A moment bootstrap for the t–J model on the NbO net at n = 2/3

Spin-½ electrons move on an infinite three-dimensional lattice with sites A, B and C in each cell, and the operators c are projected so that no site is doubly occupied. Each cell's bonds, with the far end's cell offset in brackets, are B–A(1,0,0), C–A(1,0,0), A–B(0,1,0), C–B(0,1,0), A–C(0,0,1), B–C(0,0,1). Each site has four bonds.

  H = Σ_bonds [−t T_ij + J(S_i·S_j − (1/4) n_i n_j)],

with T_ij = Σ_σ (c†_iσ c_jσ + h.c.), n_i = n_i↑ + n_i↓ and S_i the spin at i. Here t = 1 and J = 1. There are n = 2/3 electrons per site, or 2 per cell, and e is the ground-state energy per site. Which families of operators raise the lower bound on e most?

Bounds on e are rounded outwards (lower ones down, upper ones up), and a tiny safety margin can shift even round values. Gaps and percentages come from the rounded bounds.

For any operators O_a, the matrix ⟨O_a† O_b⟩ is positive semidefinite. The expectation values (moments) of a ground state averaged over the symmetries of H obey this. So the least energy of all symmetric moments that do, and that have the given density, is a lower bound, which a sum of squares certifies. Sites are named by position, so B100 is site B of cell (1,0,0). The equation of motion
  [c↑(A100), H] = −[c↑(B000) + c↑(C000) + c↑(C101) + c↑(B110)] − 0.25 [n(B000) + n(C000) + n(C101) + n(B110)] c↑(A100) + 0.5([S(B000) + S(C000) + S(C101) + S(B110)]·σ c(A100))↑ + 0.5 n(A100) [c↑(B000) + c↑(C000) + c↑(C101) + c↑(B110)] − (S(A100)·σ [c(B000) + c(C000) + c(C101) + c(B110)])↑
suggests which O to try, with σ the Pauli matrices.

Positive density matrices on single bonds, kept throughout, give e ≥ −2.0001. At that optimum the amplitudes g = ⟨c†_i↑ c_j↑⟩ around a site have Σg² = 4 × 0.1667² ≈ 0.111, within Pauli's limit ⟨n↑⟩(1 − ⟨n↑⟩) = 0.333 × 0.667 ≈ 0.222. Operators are taken from windows: those of radius 0 to 2, counted in bonds, around the sites A000 B000 C000 C001 B010 B011 C011 A100 hold 8, 23 and 59 sites. Taking as O every c_i and c†_i in the largest window gives −1.9320. That optimum has Σg² = 4 × 0.150² ≈ 0.090. The site is empty, spin up or spin down with probabilities 0.333, 0.3335 and 0.3335, and Cauchy–Schwarz limits Σg² to 0.333 × 0.3335 ≈ 0.111. With windows of radius 0, 1 and 2 this bound is −2.0001, −1.9484 and −1.9320.

Upper bounds come from trial states. Uncorrelated sites, filled at random, have energy −2/9. A Fermi sea with one fixed spin direction on each site in a doubled cell (a net spin of 0.17 per site, densities that differ by up to 0.62 on equivalent sites) gives e ≤ −0.8588. Separate rods holding 13/18 of the bonds, in matrix-product states of bond dimension 120, give e ≤ −1.0221. A gap is the distance from a lower bound to −1.0221, relative to the energy −2/9 + 1.0221 ≈ 0.7999 gained over the uncorrelated sites.

Each round now tries every remaining family and keeps the best. One-site operators fill the window of radius 2, and the others that of radius 1, which has 24 bonds. Here a pair i, j is a bond; a triple i, j, k is any three connected sites; ñ_i = n_i − 2/3. Adjoints and all spin components are included. The 5-site ρ is the density matrix of the sites A000 B000 C001 B011 A101. A ground state also has ⟨[H, O]⟩ = 0, which is tried for number-conserving O of low degree whose equation needs no new moments. Trials above a size limit were skipped. Each entry is the rise of the rounded lower bound, in percent of the distance 0.9099 from −1.9320 to the upper bound, and 0 stands for anything under 0.05.
family | new moments at first | round 1 | round 2 | round 3 | round 4
{n_i, S_i, c†_i c_j} | 258 | 22.5 | 0.3 | 0 | 0
c_i c_j | 48 | 0 | 0 | 0 | 0
ñ_i c_j | 163 | 10.6 | 1.5 | 0.6 | kept
S_i c_j | 238 | 60.0 | kept | kept | kept
S_i S_j | 70 | 9.3 | 0 | 0 | 0
ñ_i ñ_j c_k | 1109 | 1.5 | not tried | not tried | not tried
c_i c_j c_k | 479 | 0 | 0 | 0 | 0.1
5-site ρ | 111 | 56.2 | 5.0 | kept | kept
⟨[H, O]⟩ = 0 | 0 | no equations | no equations | no equations | 0
Most of what 5-site ρ offered in round 1 is also supplied by S_i c_j. Most of what {n_i, S_i, c†_i c_j} offered in round 1 is also supplied by S_i c_j.

In the ladder each row adds to those above it. The last columns are some uncertified means at one optimum. Sums and limits use their unrounded values.
added | moments | largest matrix | seconds for this solve alone | lower bound | gap | T_ij | S_i·S_j | n_i n_j | Σg² | its Cauchy–Schwarz limit
bonds only | 4 | 2 | <0.1 | −2.0001 | 122% | 0.667 | −0.250 | 0.333 | 0.111 | 0.111
c_i | 44 | 59 | <0.1 | −1.9320 | 114% | 0.599 | −0.276 | 0.367 | 0.090 | 0.111
S_i c_j | 282 | 107 | 0.7 | −1.3865 | 46% | 0.400 | −0.183 | 0.441 | 0.040 | 0.111
5-site ρ | 383 | 107 | 0.7 | −1.3413 | 40% | 0.428 | −0.142 | 0.405 | 0.046 | 0.111
ñ_i c_j | 656 | 155 | 2 | −1.3360 | 39% | 0.425 | −0.142 | 0.403 | 0.045 | 0.111
c_i c_j c_k | 1080 | 155 | 4 | −1.3351 | 39% | 0.425 | −0.142 | 0.403 | 0.045 | 0.111
A spin with four neighbours has Σ_j S_i·S_j ≥ −1.5. In the row 'c_i', a site holds a spin with probability 0.667, which allows −1.001, yet the sum is −1.102. The later rows respect this to 0.01.

From the bound −1.3351 after round 4, leaving out c_i costs 0.0630; S_i c_j costs 0.0536; 5-site ρ costs 0.0204; ñ_i c_j costs 0.0062; c_i c_j c_k costs 0.0009.

The gap 0.3130 of the best bound splits among the terms of H by the difference of their uncertified means:
term | coefficient per site | mean in the bound | in the best trial state | part of the gap
T_ij | −2 | 0.4248 | 0.3103 | 0.229
S_i·S_j | 2 | −0.1421 | −0.0964 | 0.091
n_i n_j | −0.5 | 0.4025 | 0.4174 | −0.007

Result: −1.3351 ≤ e ≤ −1.0221, a gap of 39%. The best mean-field energy found, −0.8588, is too high by 0.1633 to 0.4763.